Quantum bond vibrations in the anion of cyclopentadienyl, C₅H₅⁻

In a Su–Schrieffer–Heeger model without Coulomb terms, 6 π electrons in all, each of spin ½, move on 5 carbon atoms, bonded along 1–2–3–4–5–1. The one-electron matrix h has −t on each of the 5 bonds, and each t is the coordinate of its own untruncated oscillator, with the potential (t − 1)²/κ and the quantum ω. In units of an unstrained bond's hopping, κ = 0.8 and ω = 0.05. Enclose the ground energy E, counted from the free oscillators' zero-point energy.

Bounds are rounded outwards (lower ones down, upper ones up), and both terms of a bond's energy are rounded so as to lower it. The tables' gaps come from the printed numbers.

At t = 1, det(x + h) = (x − 2)(x² + x − 1)². The occupied Hückel levels are −2.000, −0.618, −0.618, which give −6.472. A Lewis structure that doubles 1–5, 3–4, at t = 1.8, gives E ≤ −2·2.8 = −5.6.

At any geometry the electrons' energy is at least −tr|X| + μ, with X = h − μ, and tr|X| ≤ tr(A + XA⁻¹X)/2 for every matrix A > 0. That is quadratic in the t's, so H lies above a set of softened harmonic oscillators. For μ = 0 and a diagonal A, each atom adds −A/2. A bond gains −ct², with c the mean of 1/A on its two atoms, and its ground energy is −c/(1 − κc) + (ω/2)(√(1 − κc) − 1).
A = 2.2, as in McClelland's bound, gives E ≥ −5·1.1 − 5(0.7143 + 0.0051) = −9.097.

From above, relaxing the bonds to t = 1 + κp, with p the bond order, moves the levels to −3.04, −0.94, −0.94, at an elastic cost of 1.676. From the unrounded levels, that determinant gives E ≤ −8.1476, and mixing in states with one phonon and one electron–hole pair gives E ≤ −8.1551 (20 ms). The unrounded levels' HOMO–LUMO gap goes from 2.236 to 3.394. The tables give upper minus lower bound relative to the upper bound's gain over Hückel, here 1.6831. The choice A = |X|, with μ at the Fermi level, makes the inequality exact at one geometry. At the relaxed one its diagonal is 2.12, 2.12, 2.12, 2.12, 2.12. The first row is worked above, and each later bound is a separate certificate with a full matrix A.
A | E ≥ | gap
a number | −9.097 | 56%
|X| with every t ≈ 1.52 | −8.1775 | 1.3%
|X| at the relaxed geometry | −8.1775 | 1.3%
optimized (0.1 s) | −8.1774 | 1.3%

At the relaxed geometry the comparison potential touches the true one and is convex, so for classical nuclei that geometry is the global minimum (to 10⁻⁶ in energy). The optimized A leaves frequencies of 0.74, 0.74, 0.77, 0.77, 0.79 times ω. Against the determinant it loses 0.0298, 0.17% of that in the potential's minimum and 99.83% in zero-point energy, while the phonon admixture gains 0.0075. Uncertified:
bonds | Hückel p | relaxed t | mean t in the lower bound
1–2, 1–5, 2–3, 3–4, 4–5 | 0.65 | 1.52 | 1.52

one change | range of relaxed t | E ≥, relaxed A | E ≥, optimized A | E ≤ | gap
ω = 0.03 | as above | −8.166 | −8.166 | −8.152 | 0.83%
ω = 0.3 | as above | −8.327 | −8.325 | −8.189 | 7.9%
ω = 0.5 | as above | −8.446 | −8.441 | −8.213 | 13%
ω = 1 | as above | −8.744 | −8.724 | −8.263 | 26%
κ = 0.1 | 1.06 | −6.6864 | −6.6864 | −6.6829 | 1.7%
κ = 0.2 | 1.13 | −6.9002 | −6.9002 | −6.8935 | 1.6%
κ = 0.3 | 1.19 | −7.1137 | −7.1137 | −7.1040 | 1.5%
κ = 1.2 | 1.78 | −9.026 | −9.026 | −8.995 | 1.2%
κ = 1.5 | 1.97 | −9.661 | −9.661 | −9.624 | 1.2%